Three different atoms in a one-dimensional trap

Atoms A, B and C of masses 2, 1 and 6 move on a continuous line, each in a harmonic trap with ħ = ω = 1. Pairs repel by gδ(x − x′), with g(AB) = 5, g(AC) = 5 and g(BC) = 10. E is the second level of odd parity of the internal motion, without the centre of mass's ½.

Bounds are rounded outwards (lower ones down, upper ones up). Gaps come from the printed numbers.

In mass-scaled coordinates this is a plane oscillator, where a pair of reduced mass μ makes a δ line of strength γ = g√μ: 5√(2/3) = 4.0825 for AB, 5√(3/2) = 6.1237 for AC and 10√(6/7) = 9.2582 for BC. Each ordering fills a wedge of angle φ, with cos²φ = (2/3) × (3/2)/2² = 1/4 (60.00°) for BAC, cos²φ = (2/3) × (6/7)/1² = 4/7 (40.89°) for ABC and cos²φ = (3/2) × (6/7)/6² = 1/28 (79.11°) for ACB. Free levels are 2, 2, 4, 4, 4, 4, 6, 6, …, and hard cores on all three pairs give 1 + 180°/60.00° in BAC, so 2 ≤ E ≤ 4.

In the free states with (1, 0) and (0, 1) quanta along and across AB, √π V = 4.0825 × [[1, 0], [0, 0]] + 6.1237 × [[1/4, 0.4330], [0.4330, 3/4]] + 9.2582 × [[4/7, −0.4949], [−0.4949, 3/7]] ≈ [[10.904, −1.930], [−1.930, 8.561]], with eigenvalues 7.475 and 11.990, so first order estimates 2 + 11.990/√π = 8.765, beyond even the hard-core value.

Weinstein weakens each line by letting it act on only n Hermite modes. With G their free resolvent, each negative eigenvalue of 1/γ + G(ε) is a level lifted above ε. Take ε = 3.44 and the mode x exp(−x²/2), which leaves 1.94 for the motion across. On one line G = Γ(−0.72)/2Γ(−0.22) = 0.41387. Between lines whose directions differ by θ, √π G = Σⱼ C(2j, j) 4⁻ʲ cos²ʲ⁻¹θ (cos²θ − 2j sin²θ)/(2j + 2 − ε):
AB and AC, θ = 60.00°: √(1/4) × [−1/1.44 − (5/8)/0.56 − (33/128)/2.56 − (85/1024)/4.56 − 0.0246/6.56 + …], so the whole series gives G = −0.54563
AB and BC, θ = 40.89°: √(4/7) × [−1/1.44 − (1/7)/0.56 − (12/49)/2.56 − (10/49)/4.56 − (50/343)/6.56 + …], so G = −0.48464
AC and BC, θ = 180° − 79.11°: −√(1/28) × [−1/1.44 − (53/56)/0.56 − (321/6272)/2.56 − 0.00229/4.56 − 9.56×10⁻⁵/6.56 + …], so G = 0.25643.
On AB, AC and BC, 1/γ + G = [[0.24495 + 0.41387, −0.54563, −0.48464], [−0.54563, 0.16330 + 0.41387, 0.25643], [−0.48464, 0.25643, 0.10801 + 0.41387]], with eigenvalues −0.00045, 0.292 and 1.47. Of two free levels under 3.44, one can stay, so E ≥ 3.44. At 3.49, [[0.724, −0.571, −0.487], [−0.571, 0.642, 0.272], [−0.487, 0.272, 0.587]] lifts zero of two, too few.

Rayleigh–Ritz with polynomials in each wedge's polar coordinates gives upper bounds. Gaps are relative to the shift from 2, about 1.63.
n | trial functions | lower | upper | gap | time
1 | hard cores | 3.44 | 4.00 | 34% | 0.11 s
2 | 18 | 3.622 | 3.669 | 2.9% | 0.12 s
4 | 60 | 3.62951 | 3.63014 | 0.039% | 0.14 s
8 | 126 | 3.630048 | 3.630119 | 0.0044% | 0.22 s
16 | 270 | 3.6301085 | 3.6301182 | 0.00060% | 0.45 s
32 | 432 | 3.6301166 | 3.6301182 | 9.8×10⁻⁵% | 1.3 s
So 3.6301166 ≤ E ≤ 3.6301182. Eight modes give 3.099 without AB (whose trial ⟨V⟩ is 0.225), 3.429 without AC (whose trial ⟨V⟩ is 0.092) and 3.488 without BC (whose trial ⟨V⟩ is 0.019).

The same methods enclose the other low levels of this symmetry.
level | free | bounds (lower at n = 8) | all cores hard
lowest | 2 | [3.091172, 3.091199] | 1 + 180°/79.11° ≈ 3.275 in ACB
third | 4 | [4.898554, 4.898562] | 3 + 180°/79.11° ≈ 5.275 in ACB
fourth | 4 | [5.051672, 5.051769] | 1 + 180°/40.89° ≈ 5.402 in ABC
fifth | 4 | [5.337647, 5.337650] | 1 + 360°/79.11° ≈ 5.551 in ACB
sixth | 4 | [5.57456, 5.57489] | 3 + 180°/60.00° ≈ 6.000 in BAC

Scaling all couplings:
g(AB), g(AC), g(BC) | lower at n = 16 | upper
0.5, 0.5, 1 | 2.5287880 | 2.5287891
2.5, 2.5, 5 | 3.3404275 | 3.3404366
10, 10, 20 | 3.8081237 | 3.8081321
50, 50, 100 | 3.9611425 | 3.9611491